Band minimum with Raman-type spin–orbit coupling, in a rectangular lattice with plane group pg

A spin-½ particle in the infinite plane has H = p² + 0.3 p₁σy + 0.05 σz + V, where p₁ and p₂ are the components of −i∇ along ∇x and across it (on the side of ∇y), and

V = 0.5 C₁ − 0.5 C₂ − 0.2 C₃
C₁ = cos x
C₂ = sin x sin y
C₃ = sin 2y

The coordinates are the phases bᵢ·r of the cell's reciprocal basis, so ∇² = ∂x² + 0.75∂y², with energies in units of ħ²b₁²/2m. Reciprocal vectors G = (h, j) have integer entries, and |G|² = h² + 0.75j². Bound its least energy E₁ over all Bloch vectors. Γ is the point k = 0.

Bounds are rounded outwards (lower ones down, upper ones up), and squared distances are rounded up. Percentages come from the printed numbers.

Term by term V ≥ −(0.5×1 + 0.5×1 + 0.2×1) = −1.2, and subdividing the cell proves V ≥ v = −0.836. First bound E₀, the least energy of p² + V, whose eigenfunction is positive and so fully symmetric.

function | t = p² | mean square
f₁ = 1 | 0 | 1
f₂ = cos x | 1 | 1/2
f₃ = sin x sin y | 1.75 | 1/4
f₄ = sin 2y | 3 | 1/2
f₅ = cos 2x | 4 | 1/2
f₆ = cos x sin 2y | 4 | 1/4
f₇ = sin 2x sin y | 4.75 | 1/4

C₁f₁ = f₂
C₂f₁ = f₃
C₃f₁ = f₄
Vf₁ = 0.5 f₂ − 0.5 f₃ − 0.2 f₄
C₁f₂ = (1/2) f₁ + (1/2) f₅
C₂f₂ = (1/2) f₇
C₃f₂ = f₆
Vf₂ = 0.25 f₁ + 0.25 f₅ − 0.2 f₆ − 0.25 f₇

Orthogonal to f₁ and f₂, p² + V ≥ t + v ≥ 1.75 − 0.836 = 0.914. So E = −0.176 is a lower bound if the Schur complement of p² + V − E on f₁ and f₂ is nonnegative. Each other function lowers that by at most the product of its couplings over t + v − E, which leaves [[a, b], [b, c]], with
a = 0.176 − 0.0625/1.09 − 0.02/2.34 ≥ 0.1101
c = 0.588 − 0.04125/3.34 − 0.015625/4.09 ≥ 0.5718
b = 0.25
As a > 0 and ac ≥ b², E₀ ≥ −0.176. From above, f₁ + u f₂ has energy (0.5 u + 0.5 u²)/(1 + 0.5 u²), and u = −0.45 gives E₀ ≤ −0.112. More functions give −0.15148 ≤ E₀ ≤ −0.15147.

Without V the least energy is min [p² − √(0.09 p² + 0.0025)] = −0.05, so E₁ ≥ −0.8860. Multiplying the minimizing spinor plane wave by that eigenfunction gives E₁ ≤ E₀ − 0.05 ≤ −0.2014. Completing squares, H = (p₁ + 0.15σy)² + p₂² − 0.0225 + 0.05σz + V. A gauge field, even a matrix one, can't bring the kinetic energy below that of the spinor's modulus, so this diamagnetic inequality gives E₁ ≥ E₀ − 0.0225 − 0.05 ≥ −0.2240. Or give a share s of p² to the spin terms and the rest to V, and add the two parts' least energies. These rows include the best of s = 0.1, 0.2, …, 0.9:

s | spin part ≥ | lattice part ≥ | E₁ ≥
0.1 | −0.2278 | −0.1651 | −0.3929
0.3 | −0.0834 | −0.2003 | −0.2837
0.5 | −0.0589 | −0.2517 | −0.3106

V's symmetries, with the spin turned to match and time reversed for each reflection, leave 1/2 of the zone, a quadrilateral with corners X = (1/2, 0), X′ = (−1/2, 0), S = (1/2, 1/2) and S′ = (−1/2, 1/2). Keep 82 spinor waves, and use H ≥ p² − 0.3 |p| − 0.886 on the rest, with |p| ≥ |G| − max |k|, in a Schur complement at energy 0.5, to get a lower matrix. Cut the domain into cells, and let μ be the lower matrix's least eigenvalue at k, which is at most the lowest band there. For any point c, μ − |k − c|² is concave in k, so its least value at the corners bounds the whole cell. With rounded entries, eight triangles give E₁ ≥ −0.2495:

corners | μ there | c | squared distance to c | least difference
(−1/4, 0), X′, (−1/4, 1/8) | −0.1926, −0.1554, −0.1814 | (−0.3, 0) | 0.0025, 0.0400, 0.0143 | −0.1957
(0, 0), (−1/4, 0), (−1/4, 1/8) | −0.2095, −0.1926, −0.1814 | (−0.09, 0) | 0.0081, 0.0256, 0.0374 | −0.2188
(0, 0), (−1/4, 1/8), (0, 1/4) | −0.2095, −0.1814, −0.1645 | (−0.08, 0.04) | 0.0076, 0.0344, 0.0395 | −0.2171
(0, 1/4), X′, S′ | −0.1645, −0.1554, 0.0175 | (−0.24, 0.13) | 0.0684, 0.0803, 0.1703 | −0.2357
(0, 1/4), S, S′ | −0.1645, 0.0175, 0.0175 | (0, 0.5) | 0.0469, 0.2500, 0.2500 | −0.2325
(1/4, 1/8), (0, 0), (0, 1/4) | −0.1814, −0.2095, −0.1645 | (0.08, 0.04) | 0.0344, 0.0076, 0.0395 | −0.2171
X, (0, 0), (1/4, 1/8) | −0.1554, −0.2095, −0.1814 | (0.2, 0) | 0.0900, 0.0400, 0.0143 | −0.2495
X, S, (0, 1/4) | −0.1554, 0.0175, −0.1645 | (0.24, 0.13) | 0.0803, 0.1703, 0.0684 | −0.2357

Ritz's value at Γ gives E₁ ≤ −0.209414. The slack is the distance to the best upper bound, as a share of E₀ − E₁ ≈ 0.0579. Now bisect the worst cell repeatedly, each half keeping its parent's bound if that is better. Here the corner values and distances aren't rounded.

method | E₁ ≥ | slack | time
diamagnetic | −0.2240 | 25% | –
sharing, s = 0.3 | −0.2837 | 128% | –
two triangles | −0.4056 | 339% | 13 ms
eight triangles | −0.2478 | 66% | 78 ms
30 triangles | −0.20995 | 0.93% | 0.3 s
120 triangles | −0.209421 | 0.012% | 1.3 s

So −0.209421 ≤ E₁ ≤ −0.209414. The spin terms gain between 1.15 and 1.16 times what they do without V. At other couplings:

spin–orbit terms times | E₀ − E₁ | without V | a near-best k
0.5 | [0.0519, 0.0520] | 0.0500 | (0, 0)
1 | [0.0579, 0.0580] | 0.0500 | (0, 0)
1.5 | [0.0719, 0.0721] | 0.0630 | (0.17, 0)